Closed-form bounds for a C₁₄H₁₄ hydrocarbon with one hexagon in the Hubbard model

The molecule is C₁₄H₁₄, with the SMILES C=CC=Cc1cc(C=C)cc(C=C)c1. Its 14 carbons, numbered in that order, have one π orbital each, and the 14 bonds are 1–2–…–9, 10–11–12–13, 5–14, 7–10 and 11–14. The Hamiltonian is H = −t Σ hᵢⱼ + U Σ nᵢ↑nᵢ↓, where hᵢⱼ = Σσ (c†ᵢσ cⱼσ + h.c.) hops along a bond. Here t = 1 and U = 3, so energies are in units of t.

We bracket E₀, the lowest energy of this finite lattice model with 14 π electrons, from the bond graph and its spectrum. Working figures are rounded, while bounds come from interval arithmetic.

Bounds are rounded outwards (lower ones down, upper ones up), and working figures to the nearest. Gaps and percentages come from the printed bounds, and a percentage after “at least” is rounded down.

The graph is bipartite, with the seven atoms 1, 3, 5, 7, 9, 11 and 13 on one sublattice and seven on the other, so by Lieb's theorem the ground state has spin 0. Its adjacency matrix A has no zero eigenvalues, and the eigenvalues are ±x, where y = x² solves y⁷ − 14y⁶ + 74y⁵ − 188y⁴ + 240y³ − 148y² + 41y − 4 = 0. So x = 2.2950, 1.7633, 1.6180, 1.3317, 0.7955, 0.6180 and 0.4665. Dropping the repulsion gives E₀ ≥ −2Σx ≥ −17.777.

At half filling the repulsion equals 1.5Σ(nᵢ − 1)². Give each atom all of its repulsion and half of each hop. Its d neighbours act as one orbital with hopping √d/2, so that star's lowest energy is 0.75 − √(0.5625 + d). With three of degree 1, eight of degree 2 and three of degree 3, E₀ ≥ −3×0.5000 − 8×0.8508 − 3×1.1375 = −11.7189.

Langer and Mattis's bound splits H − 10.5 by spin, into two copies of Tσ + 0.75Σsᵢ(nᵢσ − ½), where Tσ is one spin's hopping and sᵢ = 2nᵢ,−σ − 1 = ±1 is conserved. With s the diagonal matrix of those signs, each is at least −½tr√(A² + 0.5625 − 0.75(As + sA)). Changing sign on one sublattice reverses only the last term, so by concavity it can be dropped:
E₀ ≥ 10.5 − tr√(A² + 0.5625) ≈ 10.5 − 2(2.4144 + 1.9162 + 1.7834 + 1.5284 + 1.0933 + 0.9718 + 0.8832) = −10.6814, and the certified bound is E₀ ≥ −10.682.

Counting closed walks avoids the eigenvalues. From tr A² = 28, Jensen's inequality gives E₀ ≥ 10.5 − 14√(2 + 0.5625) ≥ −11.911. The graph has 14 bonds, 17 two-bond paths, 20 three-bond paths, three three-armed stars and one 6-cycle, so tr A⁴ = 2×14 + 4×17 = 96 and tr A⁶ = 2×14 + 12×17 + 6×20 + 12×3 + 12×1 = 400. The Gauss rule with these moments of y = x² has nodes at the roots of 35y² − 182y + 124, 0.8064 and 4.3936, with weights 9.3416 and 4.6584. It can only overestimate √(y + 0.5625), whose fourth derivative is negative, so E₀ ≥ −10.801, which recovers 90% of the 1.229 that Jensen lost.

For upper bounds, let the two spins fill the negative levels of −A with opposite staggered potentials ±Δ. At Δ = 1, with ω = √(x² + Δ²), each eigenvalue ±x contributes −x²/ω to the hopping energy and Δ/ω to the total staggered moment.

x | eigenvalues | ω | x²/ω | Δ/ω
2.2950 | 2 | 2.503 | 2.104 | 0.400
1.7633 | 2 | 2.027 | 1.534 | 0.493
1.6180 | 2 | 1.902 | 1.376 | 0.526
1.3317 | 2 | 1.665 | 1.065 | 0.601
0.7955 | 2 | 1.278 | 0.495 | 0.782
0.6180 | 2 | 1.176 | 0.325 | 0.850
0.4665 | 2 | 1.103 | 0.197 | 0.907

The hopping energy is −14.192, and the moment per atom is m = 0.6513. Each atom's double occupancy is (1 − mᵢ²)/4, and uneven moments only lower the total, so this spin-density wave's repulsion is at most 10.5(1 − m²) ≈ 6.046, and E₀ ≤ −8.145. A self-consistent unrestricted determinant reaches −8.217, with |n↑ − n↓| = 0.78 (1), 0.77 (9, 13), 0.65 (4), 0.63 (6, 8, 10, 12, 14), 0.62 (3), 0.61 (2), 0.49 (7, 11) and 0.48 (5) on the atoms in brackets.

The free determinant Φ can also be mixed with Σ(nᵢ↑ − ½)(nᵢ↓ − ½)Φ. Φ's bond orders pᵢⱼ = (sign A)ᵢⱼ are 0.876 (1–2), 0.477 (2–3), 0.804 (3–4), 0.434 (4–5), 0.604 (5–6), 0.617 (6–7), 0.403 (7–8), 0.612 (7–10) and 0.913 (8–9) up to symmetry. Before rounding, they have Σp⁴ = 3.440 over all pairs and Σp³ = 4.402 over bonds. By Wick's theorem the new state has norm² v = (14 + 2×3.440)/16 = 1.305, and lies (17.776 + 2×4.402)/(4v) = 5.092 above Φ. This two-state mixture has about −7.276 + 2.546 − √(2.546² + 9v), and gives E₀ ≤ −8.999.

A product of singlets puts the six-electron ground state on the hexagon {5, 6, 7, 10, 11, 14} (at most −4.4333) and the two-electron one on 1–2, 3–4, 8–9 and 12–13 (1.5 − √6.25 = −1.0000 each). The other four bonds average to zero, so E₀ ≤ −8.433.

With the two-state mixture, −10.682 ≤ E₀ ≤ −8.999, a gap of 19% of that state's binding energy from separate atoms. A matrix-product state of bond dimension 200 reaches −9.792, so at least 47% of that gap is on the upper side. Redoing the closed-form constructions at other U, with Δ retuned (to 0, the free determinant, for U ≤ 1), gives:

U | E₀ ≥ | ≤ spin-density wave | ≤ two-state mixture | ≤ product of singlets | gap to the best of these
0.5 | −16.141 | −16.026 | −16.089 | −14.337 | 0.32%
1 | −14.724 | −14.276 | −14.520 | −12.847 | 1.4%
2 | −12.433 | −10.785 | −11.650 | −10.353 | 6.7%
4 | −9.310 | −6.451 | −6.460 | −6.982 | 33%
8 | −5.971 | −3.424 | 3.283 | −3.936 | 52%
16 | −3.334 | −1.740 | 22.316 | −2.045 | 63%